Density-matrix bounds for 1-azabutadiene (H₂CCHCHNH) as the C3–N bond stretches, (8e, 7o)

The model geometry is planar Cs, with these bond lengths in Å: C1–C2 1.33; C2–C3 1.46; C3–N 1.26; C1–H1 1.08; C1–H2 1.08; C2–H3 1.08; C3–H4 1.09; N–H5 1.02. Angles: C3–C2–C1 123°, N–C3–C2 128°, H3–C2–C1 121°, H1–C1–C2 122°, H2–C1–C2 121°, H4–C3–C2 116°, H5–N–C3 114°. Dihedrals: N–C3–C2–C1 180°, C3–C2–C1–H1 180°, H5–N–C3–C2 0°. From there C3–N is set to r = 1.1, 1.26, 1.5, 1.8 and 2.1 Å, the pieces moving rigidly. At each point H is the Coulomb Hamiltonian of 8 electrons in the 7 natural orbitals of a ¹A′ CASSCF/6-31G solution, with 11 inner orbitals (11 a′) kept full. This finite model is defined by its integrals in double precision, and its lower bounds say nothing about the continuum.

Orbitals at 1.26 Å (Cs labels; main atomic weights):
1 (a′): on N; N 2s 66%, N 2p 20%
2 (a′): σ(C3–N); N 2p 56%, C3 2p 30%
3 (a″): π(C2–C3, C3–N); C3 2p 39%, N 2p 32%
4 (a″): π(C1–C2); C1 2p 40%, C2 2p 30%
5 (a″): π*(C1–C2, C3–N); C1 2p 40%, C2 2p 25%, N 2p 22%
6 (a″): π*(C–C, C–N); C3 2p 40%, C2 2p 25%, N 2p 23%
7 (a′): σ*(C3–N); C3 2p 29%, N 2p 28%, C3 2s 23%

E(r) is H's lowest singlet eigenvalue, in millihartree (mEh) from −170.842 hartree. The correlation energy will mean its depth below the restricted Hartree–Fock solution of H that is reached from Φ, the closed-shell determinant of these orbitals with most weight in that state. How do the lower bounds hold up along this path, and do MP2 or coupled cluster fall below them?

Energy bounds are rounded outwards (lower ones down, upper ones up), and MP2, CCSD and CCSD(T) energies towards E. The bounds' gaps, and the percentages that follow, come from the printed numbers.

⟨H⟩ is linear in the one- and two-electron density matrices (the moments), so its minimum under conditions that every state obeys is a lower bound, here certified in interval arithmetic. The minimizing moments are called the optimum. With annihilators a, occupations n = a†a and their total N, ⟨B†B⟩ ≥ 0 for any linear combination B of monomials aa (D), a†a† (Q) or a†a (G). For aaa (T1) or a†aa (T2), the three-electron terms cancel in ⟨B†B + BB†⟩ ≥ 0. The moments are spin-invariant, and obey the sum rules ⟨X(N − 8)⟩ = ⟨XS_z⟩ = 0 for X = 1 or a†a.

Full CI gives the trial state Ψ (¹A′), which is numerically exact, so the gaps below are the lower bounds' own slack.
r | natural occupations | weight of Φ | correlation energy | E ≤
1.1 Å | 2.00 1.99 1.96 1.90 0.10 0.04 0.01 | 0.92 | 83.9 | −25.072
1.26 Å | 2.00 1.98 1.94 1.89 0.11 0.06 0.02 | 0.91 | 99.7 | −99.516
1.5 Å | 2.00 1.96 1.92 1.83 0.17 0.08 0.04 | 0.86 | 129 | −74.469
1.8 Å | 2.00 1.91 1.91 1.68 0.33 0.09 0.08 | 0.76 | 172 | 1.866
2.1 Å | 2.00 1.91 1.78 1.45 0.56 0.22 0.09 | 0.61 | 194 | 59.532

Lower bounds, with each gap as a share of the correlation energy:
r | DQ | DQG | DQG+T1 | DQG+T1+T2
1.1 Å | −159.6 (160%) | −28.60 (4.2%) | −26.073 (1.2%) | −25.125 (0.063%)
1.26 Å | −308 (209%) | −104.73 (5.2%) | −101.180 (1.7%) | −99.656 (0.14%)
1.5 Å | −452 (293%) | −83.05 (6.7%) | −77.67 (2.5%) | −74.923 (0.35%)
1.8 Å | −592 (345%) | −11.20 (7.6%) | −3.32 (3.0%) | 0.715 (0.67%)
2.1 Å | −702 (393%) | 45.81 (7.1%) | 54.02 (2.8%) | 57.971 (0.80%)
mean seconds | 0.1 | 0.2 | 0.4 | 2.8

Next is the DQG optimum, uncertified. An eigenvalue is the least value of a condition's mean square over B with coefficients of norm 1 (– if above −10⁻⁵).
r | DQG gap | largest difference from Ψ's occupations | T1 eigenvalue | T2 eigenvalue | gap closed by T1
1.1 Å | 3.528 | 0.0049 | −0.0041 | −0.0066 | 72%
1.26 Å | 5.214 | 0.0098 | −0.0055 | −0.0088 | 68%
1.5 Å | 8.581 | 0.020 | −0.0086 | −0.014 | 63%
1.8 Å | 13.066 | 0.011 | −0.015 | −0.023 | 60%
2.1 Å | 13.722 | 0.057 | −0.022 | −0.034 | 60%

At 1.26 Å, Ψ has the leading weights |2222000⟩ 0.906, |2220200⟩ 0.031, |2211110⟩ 0.025 (digits are occupations of that point's natural orbitals, in order). The DQG optimum violates T2, for example on orbitals 3 [π(C2–C3, C3–N)], 4 [π(C1–C2)], 5 [π*(C1–C2, C3–N)] and 6 [π*(C–C, C–N)]. Take B₁ = a†₆↓a₅↑a₃↑, B₂ = a†₆↓a₅↑a₄↑ and B₃ = a†₆↓a₆↑a₄↑ (braces are anticommutators).
rounded mean of | Ψ | DQG
{B₁†, B₁} = n₃↑n₅↑(1−n₆↓) + (1−n₃↑)(1−n₅↑)n₆↓ = n₆↓ + n₃↑n₅↑ − n₃↑n₆↓ − n₅↑n₆↓ | 0.0394 | 0.0475
{B₂†, B₂} = n₄↑n₅↑(1−n₆↓) + (1−n₄↑)(1−n₅↑)n₆↓ | 0.0117 | 0.0099
{B₃†, B₃} = n₄↑n₆↑(1−n₆↓) + (1−n₄↑)(1−n₆↑)n₆↓ | 0.0141 | 0.0067
{B₁†, B₂} = [n₅↑(1−n₆↓) − (1−n₅↑)n₆↓]a†₃↑a₄↑ = (n₅↑ − n₆↓)a†₃↑a₄↑ | −0.0062 | −0.0024
{B₁†, B₃} = [(1−n₆↓) + n₆↓]a†₃↑a†₅↑a₆↑a₄↑ = a†₃↑a†₅↑a₆↑a₄↑ | 0.0177 | 0.0176
{B₂†, B₃} = [n₄↑(1−n₆↓) − (1−n₄↑)n₆↓]a†₅↑a₆↑ = (n₄↑ − n₆↓)a†₅↑a₆↑ | 0.0038 | 0.0049
For B = B₁ + B₂ − 2B₃, the last column gives ⟨B†B + BB†⟩ = 0.0475 + 0.0099 + 4×0.0067 − 2×0.0024 − 4×0.0176 − 4×0.0049 = −0.0106, against 0.0091 in Ψ. Alone, this 3×3 block gives E ≥ −104.62, closing 2.1% of the gap.

That optimum also violates T1, for example on orbitals 3 [π(C2–C3, C3–N)], 4 [π(C1–C2)] and 6 [π*(C–C, C–N)]. Take B₁ = a₆↑a₄↓a₄↑, B₂ = a₆↑a₃↓a₃↑ and B₃ = a₆↓a₄↑a₃↑.
rounded mean of | Ψ | DQG
{B₁†, B₁} = n₄↑n₄↓n₆↑ + (1−n₄↑)(1−n₄↓)(1−n₆↑) = 1 − n₄↑ − n₄↓ − n₆↑ + n₄↑n₄↓ + n₄↑n₆↑ + n₄↓n₆↑ | 0.0421 | 0.0476
{B₂†, B₂} = n₃↑n₃↓n₆↑ + (1−n₃↑)(1−n₃↓)(1−n₆↑) | 0.0130 | 0.0091
{B₃†, B₃} = n₃↑n₄↑n₆↓ + (1−n₃↑)(1−n₄↑)(1−n₆↓) | 0.0042 | 0.0040
{B₁†, B₂} = [n₆↑ + (1−n₆↑)]a†₄↑a†₄↓a₃↓a₃↑ = a†₄↑a†₄↓a₃↓a₃↑ | 0.0159 | 0.0198
{B₁†, B₃} = −[n₄↑ + (1−n₄↑)]a†₄↓a†₆↑a₆↓a₃↑ = −a†₄↓a†₆↑a₆↓a₃↑ | −0.0024 | −0.0032
{B₂†, B₃} = [n₃↑ + (1−n₃↑)]a†₃↓a†₆↑a₆↓a₄↑ = a†₃↓a†₆↑a₆↓a₄↑ | 0.0024 | 0.0032
For B = B₁ − 2B₂ + 2B₃, the last column gives ⟨B†B + BB†⟩ = 0.0476 + 4×0.0091 + 4×0.0040 − 4×0.0198 − 4×0.0032 − 8×0.0032 = −0.0176, against 0.0185 in Ψ. Alone, this 3×3 block gives E ≥ −104.68, closing 1.0% of the gap.

At 2.1 Å, where the DQG gap is largest in mEh, Ψ has the leading weights |2222000⟩ 0.611, |2220200⟩ 0.194, |2211110⟩ 0.052. The DQG optimum violates T1, for example on orbitals 2 [π(C–C)], 5 [π*(C3–N)] and 7 [π*(C–C)]. For B = a₇↑a₅↑a₂↑, {B†, B} = n₂↑n₅↑n₇↑ + (1−n₂↑)(1−n₅↑)(1−n₇↑) = 1 − n₂↑ − n₅↑ − n₇↑ + n₂↑n₅↑ + n₂↑n₇↑ + n₅↑n₇↑ has the mean 0.001 in Ψ, but −0.006 in that optimum. Alone, this inequality gives E ≥ 46.08, closing 2.0% of the gap.

That optimum also violates T2, for example on orbitals 3 [σ(C3–N)], 5 [π*(C3–N)] and 6 [σ*(C3–N)]. For B = a†₅↓a₆↑a₃↑, {B†, B} = n₃↑(1−n₅↓)n₆↑ + (1−n₃↑)n₅↓(1−n₆↑) = n₅↓ − n₃↑n₅↓ + n₃↑n₆↑ − n₅↓n₆↑ has the mean 0.002 in Ψ, but −0.007 in that optimum. Alone, this inequality gives E ≥ 46.01, closing 1.5% of the gap.

MP2, CCSD (iterated from the CISD amplitudes) and CCSD(T) are floating-point values for the same H, on the restricted Hartree–Fock solution that Φ relaxes to. A value below a lower bound is marked with the first rung that shows it. Unmarked values lie above E.
r | HOMO–LUMO gap (hartree) | MP2 | CCSD | CCSD(T)
1.1 Å | 0.56 | 0.3 | −24.73 | −24.943
1.26 Å | 0.52 | −71.1 | −98.88 | −99.24
1.5 Å | 0.44 | −41.5 | −72.86 | −73.63
1.8 Å | 0.35 | 48.2 | 7.0 | 2.11
2.1 Å | 0.33 | 202.5 | 81.2 | 7.0 < DQG
CCSD(T) is below this H's exact energy at 2.1 Å, by at least 57.971 − 7.0 = 50.971 mEh (26% of the correlation energy).

One point's lower bound and another's upper bound enclose E(2.1 Å) − E(1.26 Å), which the trial energies put at 159.048.
conditions | at least | at most | width over that
DQG | 45.81 − (−99.516) = 145.326 | 59.532 − (−104.73) = 164.262 | 12%
DQG+T1 | 54.02 − (−99.516) = 153.536 | 59.532 − (−101.180) = 160.712 | 4.5%
DQG+T1+T2 | 57.971 − (−99.516) = 157.487 | 59.532 − (−99.656) = 159.188 | 1.1%
DQG proves that 1.26 Å is the lowest of these points in this orbital space, whereas DQ cannot rule out 1.1 Å, 1.5 Å, 1.8 Å or 2.1 Å.